# Aronszajn's intermediate Hamiltonians, which keep a few squares of a positive perturbation: 5 electrons in 4 orbitals of CuCN⁻

CuCN⁻. Bond lengths in Å: Cu–C 1.83; C–N 1.17. We keep 5 electrons in 4 localized ROHF/def2-SVP orbitals of the doublet, and freeze the other 38. Filled in the mean field: 1 = σ(Cu–C), 2 = π(C–N). Half filled: 3 = σ*(Cu–C). Empty: 4 = π*(C–N). The exchange integrals (pq|pq) listed below are rounded up, to keep the repulsion positive.

H = Σ h_pq E_pq + ½ Σ (pq|rs) (E_pq E_rs − δ_qr E_ps), where E_pq = a†_p↑ a_q↑ + a†_p↓ a_q↓. It is defined by these rounded integrals, in units of 10 millihartree, with h_pq = h_qp and (pq|rs) = (qp|rs) = (rs|pq). Any others are zero.
h11 = −190, h22 = −164, h33 = −73, h44 = −135, h13 = 14, h24 = −16
(11|11) = 59, (11|22) = 37, (11|33) = 21, (11|44) = 44, (22|22) = 52, (22|33) = 15, (22|44) = 51, (33|33) = 24, (33|44) = 17, (44|44) = 55
(12|12) = 3, (13|13) = 2, (14|14) = 6, (23|23) = 1, (24|24) = 15, (34|34) = 1
(11|13) = −7, (11|24) = 11, (22|13) = −4, (22|24) = −5, (33|13) = 1, (33|24) = 2, (44|13) = −5, (44|24) = −1
(12|14) = 3, (12|34) = −1, (13|24) = −2, (14|23) = −1, (14|34) = −1

Proved bounds are rounded outwards, and the gaps between them come from the printed numbers. Means, estimates and other approximate numbers below are rounded one at a time, so a list of them can miss its exact total in the last digit, and one that shows as zero may just be small.

Let E be the lowest energy of 5 electrons in a doublet. The plan is to write H = B + V, where B's spectrum is known and V is positive, and then to keep just enough of V. We use the whole space to decide what to keep. But the proof needs V's action on only a few states, so it also works when there are infinitely many, provided that B has only finitely many levels, and no continuum, below E. Write n1 = E_11, T12 = E_12 + E_21 and so on.

## A trial state

H is small enough to diagonalize numerically, so we use the ground state and its energy to choose a short trial state, allowing up to nine configurations and 30 determinants in all. For an upper bound, mix these configurations, where |22↑0⟩ means a†_1↑ a†_1↓ a†_2↑ a†_2↓ a†_3↑ acting on the vacuum, and so on:
φ1 = |22↑0⟩
φ2 = |20↑2⟩
φ3 = |02↑2⟩
φ4 = |↑↓2↑⟩ − |↓↑2↑⟩
The determinant |22↑0⟩ has the energy −2·190 − 2·164 − 73 + 59 + 52 + 4·37 + 2·21 + 2·15 − 2·3 − 2 − 1 = −459. By the Slater–Condon rules, the lower triangle of ⟨φi|H + 459|φj⟩ is
φ1: 0
φ2: 15, 87
φ3: 6, 3, 131
φ4: −3, 0, 1, 149
Take ψ = 50 φ1 − 8 φ2 − 2 φ3 + φ4. Then ⟨ψ|H + 459|ψ⟩ = −7167 and ⟨ψ|ψ⟩ = 2570, so E ≤ −459 − 7167/2570 ≤ −461.78.

## Choosing the solvable part

Taking V to be the whole repulsion would leave a lowest energy of about −853, which is far too low. So put only the repulsion of the density's fluctuation into V. That is ½ Σ (pq|rs) δE_pq δE_rs, with each δE measured from its mean in φ1, and an exact Cholesky factorization shows that it is a sum of squares. What it leaves of H is
−454 − 12 n1 − 6.5 n2 + 9 n3 + 33.5 n4 − 3.5 T13 − 0.5 T24
Squaring a_p ± a_q and its adjoint bounds each ±T_pq by n_p + n_q, by 4 − n_p − n_q, and so by 2. Use the first if φ1 has fewer than two electrons in p and q, the second if it has more, and otherwise 2. Putting those squares into V too leaves
B = −469 − 8.5 n1 − 6.5 n2 + 12.5 n3 + 33.5 n4

From here on, measure energies from −459, so that the upper bound from ψ is −2.78. With the occupations written in a row, the lowest of B's 20 doublet levels are
−27.5 for 2210, −8.5 for 2120, −6.5 for 2201, −6.5 for 1220, 12.5 for 2111 (two states), 14.5 for 1211 (two states), 31.5 for 2021
Each square that we keep will have rank one, so adding it to B can lift only one level past a given energy. So a tight bound needs a square for each level of B below E. If no level lies between E and the energy of ψ, that is four squares.

## Keeping one square

Since V = H − B is positive, the Cauchy–Schwarz inequality gives V ≥ V|ψ⟩⟨ψ|V/⟨ψ|V|ψ⟩. More generally, for several states u,
V ≥ Σ V|u_j⟩ (S⁻¹)_jk ⟨u_k|V, with S_jk = ⟨u_j|V|u_k⟩,
because the difference is (1 − R)† V (1 − R), for R = Σ |u_j⟩ (S⁻¹)_jk ⟨u_k|V. Call B plus the right-hand side H′. It acts on each u just as H does, so it is best to start with a good trial state.
For the normalized ψ, V has a mean of about 22.5, and Vψ has a length of about 26.3, with 86% of its weight on 2210 and 12% on 2012, leaving out any smaller parts.

The lowest levels of H′ are now about −8.50, −6.51 and −6.50. In its lowest state, the part of V that has been left out has a mean of about 40.50.

## The second square

Let w be the lowest state of H′, normalized, and V′ the part of V that is left out. Adding a state χ to the u raises the energy of w by ⟨χ|V′|w⟩²/⟨χ|V′|χ⟩, but the lowest level can't rise past the present second one. For each new square, we evaluate that formula for every configuration of up to six determinants that the u don't already span. The leading candidates are those in the top three, either by that formula or by their weight in w. Here are the leading candidates out of 20 configurations, with computed values.

|22↑0⟩: weight 0.000 in w, raises its energy by 0.00, new lowest level −8.50
|220↑⟩: weight 0.000 in w, raises its energy by 0.00, new lowest level −8.50
|2↑20⟩: weight 1.000 in w, raises its energy by 40.50, new lowest level −6.51
|202↑⟩: weight 0.000 in w, raises its energy by 1.10, new lowest level −7.99
|0↑22⟩: weight 0.000 in w, raises its energy by 0.56, new lowest level −8.21

Take χ1 = |2↑20⟩. For the normalized χ1, V has a mean of about 40.5, and Vχ1 has a length of about 41.7, with 94% of its weight on 2120, 2.8% on 2021 and 2.1% on 0122, leaving out any smaller parts.

The lowest levels of H′ are now about −6.51, −6.50 and −2.86. In its lowest state, the part of V that has been left out has a mean of about 46.35.

## The third square

|22↑0⟩: weight 0.003 in w, raises its energy by 0.05, new lowest level −6.50
|20↑2⟩: weight 0.000 in w, raises its energy by 0.00, new lowest level −6.51
|↑220⟩: weight 0.997 in w, raises its energy by 46.35, new lowest level −6.50
|↑↓2↑⟩ − |↓↑2↑⟩: weight 0.000 in w, raises its energy by 1.76, new lowest level −6.50
|↑022⟩: weight 0.000 in w, raises its energy by 4.82, new lowest level −6.50

Take χ2 = |↑220⟩. For the normalized χ2, V has a mean of about 46.5, and Vχ2 has a length of about 50.2, with 86% of its weight on 1220, 8.9% on 1022 and 5.0% on 1121, leaving out any smaller parts.

The lowest levels of H′ are now about −6.50, −2.88 and 12.44. In its lowest state, the part of V that has been left out has a mean of about 44.50.

## The fourth square

|22↑0⟩: weight 0.000 in w, raises its energy by 0.00, new lowest level −6.50
|220↑⟩: weight 1.000 in w, raises its energy by 44.50, new lowest level −2.88
|2↑↓↑⟩ − |2↓↑↑⟩: weight 0.000 in w, raises its energy by 0.00, new lowest level −6.50
|2↑02⟩: weight 0.000 in w, raises its energy by 0.19, new lowest level −6.41
|↑2↓↑⟩ − |↓2↑↑⟩: weight 0.000 in w, raises its energy by 1.59, new lowest level −5.96

Take χ3 = |220↑⟩. For the normalized χ3, V has a mean of about 44.5, and Vχ3 has a length of about 45.4, with 96% of its weight on 2201 and 3.0% on 1211, leaving out any smaller parts.

The lowest levels of H′ are now about −2.88, 12.44 and 12.52. In its lowest state, the part of V that has been left out has a mean of about 0.18.
The lowest level is now within about 12% of the upper bound, which is our rule for stopping.

## Proving the bound

Completing squares in two different orders shows that the number of levels of H′ below L is the number of levels of B below L, less the number of negative eigenvalues of the Weinstein–Aronszajn matrix
W_jk = S_jk + ⟨u_j|V (B − L)⁻¹ V|u_k⟩.
Take L = −2.88, which has four levels of B below it. With the states as written, and not normalized, the lower triangle of W is about
ψ: −45.1
χ1: 0, −249
χ2: −140, 0, −544
χ3: 0, 0.815, 0, −498
Gaussian elimination in exact arithmetic, on the unrounded matrix, gives pivots of about −45, −249, −109 and −498, of which four are negative. So H′ has no level below L, and E ≥ −459 − 2.88 = −461.88.

## Result

So −461.88 ≤ E ≤ −461.78 is proved for this Hamiltonian. The window is 0.10 wide (about 1.0 millihartree), against the 2.78 by which the upper bound lies below the mean-field determinant. Diagonalizing in floating point gives E ≈ −461.82, which isn't part of the proof.

# The same method for 5 electrons in 4 orbitals of Si₃⁺ as a flat ring with equal angles and spacing 2.10 Å

Si₃⁺, as a flat ring with equal angles and spacing 2.10 Å. It lies in the xz plane. We keep 5 electrons in 4 localized ROHF/6-31G orbitals of the doublet, and freeze the other 36. Filled in the mean field: 1 = s(Si3), 2 = πy(Si1–Si2–Si3). Half filled: 3 = px(Si1) + sp(Si2) − sp(Si3). Empty: 4 = πy*(Si2–Si3). The exchange integrals (pq|pq) listed below are rounded up, to keep the repulsion positive.

H = Σ h_pq E_pq + ½ Σ (pq|rs) (E_pq E_rs − δ_qr E_ps), where E_pq = a†_p↑ a_q↑ + a†_p↓ a_q↓. It is defined by these rounded integrals, in units of 5 millihartree, with h_pq = h_qp and (pq|rs) = (qp|rs) = (rs|pq). Any others are zero.
h11 = −377, h22 = −322, h33 = −306, h44 = −284, h13 = 5, h24 = 18
(11|11) = 74, (11|22) = 54, (11|33) = 55, (11|44) = 58, (22|22) = 57, (22|33) = 51, (22|44) = 54, (33|33) = 56, (33|44) = 51, (44|44) = 60
(12|12) = 6, (13|13) = 12, (14|14) = 8, (23|23) = 2, (24|24) = 13, (34|34) = 3
(11|13) = −10, (11|24) = −12, (22|13) = 2, (33|13) = 1, (44|13) = −2
(12|14) = −6, (12|34) = 2, (13|24) = 6, (14|23) = 1, (14|34) = −2

Let E be the lowest energy of 5 electrons in a doublet.

## A trial state

H is small enough to diagonalize numerically, so we use the ground state and its energy to choose a short trial state, allowing up to nine configurations and 30 determinants in all. For an upper bound, mix these configurations, where |22↑0⟩ means a†_1↑ a†_1↓ a†_2↑ a†_2↓ a†_3↑ acting on the vacuum, and so on:
φ1 = |22↑0⟩
φ2 = |20↑2⟩
φ3 = |↑↑2↓⟩ − 2|↑↓2↑⟩ + |↓↑2↑⟩
φ4 = |02↑2⟩
φ5 = |↑202⟩
The determinant |22↑0⟩ has the energy −2·377 − 2·322 − 306 + 74 + 57 + 4·54 + 2·55 + 2·51 − 2·6 − 12 − 2 = −1171. By the Slater–Condon rules, the lower triangle of ⟨φi|H + 1171|φj⟩ is
φ1: 0
φ2: 13, 90
φ3: −18, −12, 579
φ4: 8, 6, 6, 159
φ5: 2, 0, 0, 7, 99
Take ψ = 100 φ1 − 13 φ2 + 3 φ3 − 4 φ4 − 2 φ5. Then ⟨ψ|H + 1171|ψ⟩ = −26911 and ⟨ψ|ψ⟩ = 10243, so E ≤ −1171 − 26911/10243 ≤ −1173.62.

## Choosing the solvable part

Taking V to be the whole repulsion would leave a lowest energy of about −1719, which is far too low. So put only the repulsion of the density's fluctuation into V. That is ½ Σ (pq|rs) δE_pq δE_rs, with each δE measured from its mean in φ1, and an exact Cholesky factorization shows that it is a sum of squares. What it leaves of H is
−718 − 116 n1 − 88 n2 − 74.5 n3 − 51 n4 − 4.5 T13 − 3 T24
Squaring a_p ± a_q and its adjoint bounds each ±T_pq by n_p + n_q, by 4 − n_p − n_q, and so by 2. Use the first if φ1 has fewer than two electrons in p and q, the second if it has more, and otherwise 2. Putting those squares into V too leaves
B = −742 − 111.5 n1 − 88 n2 − 70 n3 − 51 n4

From here on, measure energies from −1171, so that the upper bound from ψ is −2.62. With the occupations written in a row, the lowest of B's 20 doublet levels are
−40 for 2210, −22 for 2120, −21 for 2201, −3 for 2111 (two states), 1.5 for 1220, 15 for 2021, 16 for 2102
Each square that we keep will have rank one, so adding it to B can lift only one level past a given energy. So a tight bound needs a square for each level of B below E. If no level lies between E and the energy of ψ, that is five squares.

## Keeping one square

For the normalized ψ, V has a mean of about 35.5, and Vψ has a length of about 37.7, with 96% of its weight on 2210 and 1.8% on 2012, leaving out any smaller parts.

The lowest levels of H′ are now about −22.00, −21.00 and −3.16. In its lowest state, the part of V that has been left out has a mean of about 33.00.

## The second square

Here are the leading candidates out of 20 configurations, with computed values.

|22↑0⟩: weight 0.000 in w, raises its energy by 0.00, new lowest level −22.00
|220↑⟩: weight 0.000 in w, raises its energy by 0.00, new lowest level −22.00
|2↑20⟩: weight 1.000 in w, raises its energy by 33.00, new lowest level −21.00
|022↑⟩: weight 0.000 in w, raises its energy by 0.47, new lowest level −21.89
|0↑22⟩: weight 0.000 in w, raises its energy by 0.81, new lowest level −21.55

Take χ1 = |2↑20⟩. For the normalized χ1, V has a mean of about 33.0, and Vχ1 has a length of about 34.8, with 90% of its weight on 2120, 5.3% on 0122 and 3.0% on 0221, leaving out any smaller parts.

The lowest levels of H′ are now about −21.00, −3.16 and −3.00. In its lowest state, the part of V that has been left out has a mean of about 48.00.

## The third square

|22↑0⟩: weight 0.000 in w, raises its energy by 0.00, new lowest level −21.00
|220↑⟩: weight 1.000 in w, raises its energy by 48.00, new lowest level −3.16
|2↑↓↑⟩ − |2↓↑↑⟩: weight 0.000 in w, raises its energy by 0.00, new lowest level −21.00
2|↑↑↓2⟩ − |↑↓↑2⟩ − |↓↑↑2⟩: weight 0.000 in w, raises its energy by 0.59, new lowest level −20.68
|022↑⟩: weight 0.000 in w, raises its energy by 1.92, new lowest level −20.05

Take χ2 = |220↑⟩. For the normalized χ2, V has a mean of about 48.0, and Vχ2 has a length of about 50.3, with 91% of its weight on 2201, 5.7% on 0221 and 2.5% on 1112, leaving out any smaller parts.

The lowest levels of H′ are now about −3.16, −3.00 and −2.74. In its lowest state, the part of V that has been left out has a mean of about 28.02.

## The fourth square

|22↑0⟩: weight 0.362 in w, raises its energy by 0.04, new lowest level −3.14
|2↑↓↑⟩ − |2↓↑↑⟩: weight 0.097 in w, raises its energy by 0.79, new lowest level −3.16
2|2↑↑↓⟩ − |2↑↓↑⟩ − |2↓↑↑⟩: weight 0.517 in w, raises its energy by 23.85, new lowest level −3.07
|↑220⟩: weight 0.014 in w, raises its energy by 1.22, new lowest level −3.11

Take χ3 = 2|2↑↑↓⟩ − |2↑↓↑⟩ − |2↓↑↑⟩. For the normalized χ3, V has a mean of about 52.0, and Vχ3 has a length of about 54.0, with 95% of its weight on 2111, 1.8% on 0212 and 1.8% on 1022, leaving out any smaller parts.

The lowest levels of H′ are now about −3.07, −2.83 and 1.66. In its lowest state, the part of V that has been left out has a mean of about 26.43.

## The fifth square

|22↑0⟩: weight 0.274 in w, raises its energy by 0.02, new lowest level −3.06
|2↑↓↑⟩ − |2↓↑↑⟩: weight 0.691 in w, raises its energy by 25.86, new lowest level −2.90
|↑220⟩: weight 0.011 in w, raises its energy by 0.03, new lowest level −3.07
|↑↓2↑⟩ − |↓↑2↑⟩: weight 0.000 in w, raises its energy by 0.37, new lowest level −2.96
|02↑2⟩: weight 0.001 in w, raises its energy by 0.13, new lowest level −3.01

Take χ4 = |2↑↓↑⟩ − |2↓↑↑⟩. For the normalized χ4, V has a mean of about 40.0, and Vχ4 has a length of about 41.8, with 96% of its weight on 2111 and 1.8% on 1220, leaving out any smaller parts.

The lowest levels of H′ are now about −2.90, 1.61 and 8.12. In its lowest state, the part of V that has been left out has a mean of about 2.17.
The lowest level is now within about 12% of the upper bound, which is our rule for stopping.

## Proving the bound

Take L = −2.91, which has five levels of B below it. With the states as written, and not normalized, the lower triangle of W is about
ψ: −5137
χ1: 0, −22.0
χ2: 0, 0.361, −75.3
χ3: −25502, 0, 0, −184913
χ4: 2824, 0, 0, −30612, −37126
Gaussian elimination in exact arithmetic, on the unrounded matrix, gives pivots of about −5137, −22, −75, −58307 and −1407, of which five are negative. So H′ has no level below L, and E ≥ −1171 − 2.91 = −1173.91.

## Result

So −1173.91 ≤ E ≤ −1173.62 is proved for this Hamiltonian. The window is 0.29 wide (about 1.4 millihartree), against the 2.62 by which the upper bound lies below the mean-field determinant. Diagonalizing in floating point gives E ≈ −1173.68, which isn't part of the proof.

# The same method for 6 electrons in 5 orbitals of hydrazoic acid

Hydrazoic acid (HN₃, SMILES N=[N+]=[N-], with its heavy atoms numbered from the left). It lies in the xy plane. Bond lengths in Å: N1–N2 1.19; N2–N3 1.12. We keep 6 electrons in 5 localized RHF/cc-pVDZ orbitals, and freeze the other 16. Filled in the mean field: 1 = σ(N1–N2), 2 = π(N2–N3), 3 = πz(N1–N2). Empty: 4 = π*(N2–N3), 5 = σ*(N1–N2). The exchange integrals (pq|pq) listed below are rounded up, to keep the repulsion positive.

H = Σ h_pq E_pq + ½ Σ (pq|rs) (E_pq E_rs − δ_qr E_ps), where E_pq = a†_p↑ a_q↑ + a†_p↓ a_q↓. It is defined by these rounded integrals, in units of 5 millihartree, with h_pq = h_qp and (pq|rs) = (qp|rs) = (rs|pq). Any others are zero.
h11 = −842, h22 = −568, h33 = −570, h44 = −475, h55 = −514, h12 = −7, h14 = −7, h15 = 20, h24 = −91, h25 = −3, h45 = −3
(11|11) = 178, (11|22) = 96, (11|33) = 117, (11|44) = 97, (11|55) = 160, (22|22) = 116, (22|33) = 69, (22|44) = 111, (22|55) = 89, (33|33) = 113, (33|44) = 74, (33|55) = 120, (44|44) = 114, (44|55) = 93, (55|55) = 162
(12|12) = 7, (13|13) = 13, (14|14) = 6, (15|15) = 36, (23|23) = 1, (24|24) = 32, (25|25) = 4, (34|34) = 2, (35|35) = 7, (45|45) = 6
(11|12) = 1, (11|14) = 3, (11|15) = −7, (11|24) = 31, (11|25) = 2, (11|45) = −3, (22|15) = −20, (22|24) = 6, (22|25) = −1, (22|45) = −2, (33|12) = 1, (33|14) = 2, (33|15) = 13, (33|24) = 14, (33|25) = 1, (33|45) = −1, (44|15) = −16, (44|25) = −1, (44|45) = −2, (55|12) = 2, (55|14) = 3, (55|15) = 5, (55|24) = 28, (55|25) = 2, (55|45) = −2
(12|14) = 5, (12|15) = 2, (12|24) = −1, (12|25) = −4, (12|45) = −5, (13|35) = 4, (14|25) = −4, (14|45) = −4, (15|24) = −10, (15|25) = 1, (15|45) = 1, (24|45) = −1, (25|45) = 4

Let E be the lowest energy of 6 electrons in a singlet.

## A trial state

H is small enough to diagonalize numerically, so we use the ground state and its energy to choose a short trial state, allowing up to nine configurations and 30 determinants in all. For an upper bound, mix these configurations, where |202↑↓⟩ means a†_1↑ a†_1↓ a†_3↑ a†_3↓ a†_4↑ a†_5↓ acting on the vacuum, and so on:
φ1 = |22200⟩
φ2 = |20220⟩
φ3 = |02202⟩
φ4 = |↑↑2↓↓⟩ − 2|↑↓2↑↓⟩ + |↑↓2↓↑⟩ + |↓↑2↑↓⟩ − 2|↓↑2↓↑⟩ + |↓↓2↑↑⟩
φ5 = |22002⟩
φ6 = |00222⟩
φ7 = |02220⟩
φ8 = |202↑↓⟩ − |202↓↑⟩
φ9 = |20202⟩
The determinant |22200⟩ has the energy −2·842 − 2·568 − 2·570 + 178 + 116 + 113 + 4·96 + 4·117 + 4·69 − 2·7 − 2·13 − 2·1 = −2467. By the Slater–Condon rules, the lower triangle of ⟨φi|H + 2467|φj⟩ is
φ1: 0
φ2: 32, 208
φ3: 36, 0, 642
φ4: −60, −30, −30, 5454
φ5: 7, 0, 13, 0, 361
φ6: 0, 36, 32, −60, 0, 856
φ7: 6, 7, 6, 30, 0, 4, 530
φ8: 0, −26, 0, 18, 0, 0, 0, 674
φ9: 4, 6, 7, 30, 1, 6, 0, −26, 544
Take ψ = 200 φ1 − 30 φ2 − 11 φ3 + 2 φ4 − 3 φ5 + 2 φ6 − 2 φ7 − φ8 − φ9. Then ⟨ψ|H + 2467|ψ⟩ = −309397 and ⟨ψ|ψ⟩ = 41089, so E ≤ −2467 − 309397/41089 ≤ −2474.52.

## Choosing the solvable part

Taking V to be the whole repulsion would leave a lowest energy of about −4074, which is far too low. So put only the repulsion of the density's fluctuation into V. That is ½ Σ (pq|rs) δE_pq δE_rs, with each δE measured from its mean in φ1, and an exact Cholesky factorization shows that it is a sum of squares. What it leaves of H is
−1942 − 180 n1 − 86 n2 − 40 n3 + 9 n4 + 116.5 n5 − 4 T12 + 1.5 T14 − 5 T15 + 3.5 T24 − 13 T45
Squaring a_p ± a_q and its adjoint bounds each ±T_pq by n_p + n_q, by 4 − n_p − n_q, and so by 2. Use the first if φ1 has fewer than two electrons in p and q, the second if it has more, and otherwise 2. Putting those squares into V too leaves
B = −1978 − 176 n1 − 82 n2 − 40 n3 − 4 n4 + 103.5 n5

From here on, measure energies from −2467, so that the upper bound from ψ is −7.52. With the occupations written in a row, the lowest of B's 50 singlet levels are
−107 for 22200, −71 for 22110, −35 for 22020, −29 for 21210, 7 for 21120, 36.5 for 22101, 49 for 20220
Each square that we keep will have rank one, so adding it to B can lift only one level past a given energy. So a tight bound needs a square for each level of B below E. If no level lies between E and the energy of ψ, that is four squares.

## Keeping one square

For the normalized ψ, V has a mean of about 93.8, and Vψ has a length of about 102.3, with 92% of its weight on 22200 and 5.9% on 02202, leaving out any smaller parts.

The lowest levels of H′ are now about −71.00, −35.07 and −29.07. In its lowest state, the part of V that has been left out has a mean of about 149.00.

## The second square

Here are the leading candidates out of 50 configurations, with computed values.

|22200⟩: weight 0.000 in w, raises its energy by 0.00, new lowest level −71.00
|22↑↓0⟩ − |22↓↑0⟩: weight 1.000 in w, raises its energy by 149.00, new lowest level −35.07
|22↑0↓⟩ − |22↓0↑⟩: weight 0.000 in w, raises its energy by 1.47, new lowest level −70.36
|↑2↓↑↓⟩ − |↑2↓↓↑⟩ − |↓2↑↑↓⟩ + |↓2↑↓↑⟩: weight 0.000 in w, raises its energy by 4.06, new lowest level −68.58
|02↑↓2⟩ − |02↓↑2⟩: weight 0.000 in w, raises its energy by 6.11, new lowest level −66.63

Take χ1 = |22↑↓0⟩ − |22↓↑0⟩. For the normalized χ1, V has a mean of about 149.0, and Vχ1 has a length of about 159.8, with 87% of its weight on 22110, 5.7% on 12111 and 5.1% on 02112, leaving out any smaller parts.

The lowest levels of H′ are now about −35.07, −29.07 and −7.46. In its lowest state, the part of V that has been left out has a mean of about 265.01.

## The third square

|22200⟩: weight 0.003 in w, raises its energy by 0.01, new lowest level −35.07
|22020⟩: weight 0.996 in w, raises its energy by 264.99, new lowest level −29.08
|2↑2↓0⟩ − |2↓2↑0⟩: weight 0.000 in w, raises its energy by 0.02, new lowest level −35.07
|↑202↓⟩ − |↓202↑⟩: weight 0.000 in w, raises its energy by 16.54, new lowest level −29.08
|02022⟩: weight 0.000 in w, raises its energy by 4.18, new lowest level −32.45

Take χ2 = |22020⟩. For the normalized χ2, V has a mean of about 266.0, and Vχ2 has a length of about 279.3, with 91% of its weight on 22020, 6.7% on 12021 and 1.7% on 02022, leaving out any smaller parts.

The lowest levels of H′ are now about −29.08, −7.56 and 5.43. In its lowest state, the part of V that has been left out has a mean of about 160.38.

## The fourth square

|22200⟩: weight 0.004 in w, raises its energy by 0.60, new lowest level −28.86
|2↑2↓0⟩ − |2↓2↑0⟩: weight 0.996 in w, raises its energy by 160.38, new lowest level −7.67
|20220⟩: weight 0.000 in w, raises its energy by 0.55, new lowest level −28.90
|↑220↓⟩ − |↓220↑⟩: weight 0.000 in w, raises its energy by 1.30, new lowest level −28.39
|0↑2↓2⟩ − |0↓2↑2⟩: weight 0.000 in w, raises its energy by 5.24, new lowest level −25.51

Take χ3 = |2↑2↓0⟩ − |2↓2↑0⟩. For the normalized χ3, V has a mean of about 161.0, and Vχ3 has a length of about 167.7, with 92% of its weight on 21210 and 4.6% on 01212, leaving out any smaller parts.

The lowest levels of H′ are now about −7.67, 5.43 and 33.21. In its lowest state, the part of V that has been left out has a mean of about 0.13.
The lowest level is now within about 12% of the upper bound, which is our rule for stopping.

## Proving the bound

Take L = −7.67, which has four levels of B below it. With the states as written, and not normalized, the lower triangle of W is about
ψ: −8874
χ1: 0, −347
χ2: −3186, 0, −2293
χ3: −2988, 0, −0.954, −2091
Gaussian elimination in exact arithmetic, on the unrounded matrix, gives pivots of about −8874, −347, −1149 and −86, of which four are negative. So H′ has no level below L, and E ≥ −2467 − 7.67 = −2474.67.

## Result

So −2474.67 ≤ E ≤ −2474.52 is proved for this Hamiltonian. The window is 0.15 wide (about 0.75 millihartree), against the 7.52 by which the upper bound lies below the mean-field determinant. Diagonalizing in floating point gives E ≈ −2474.61, which isn't part of the proof.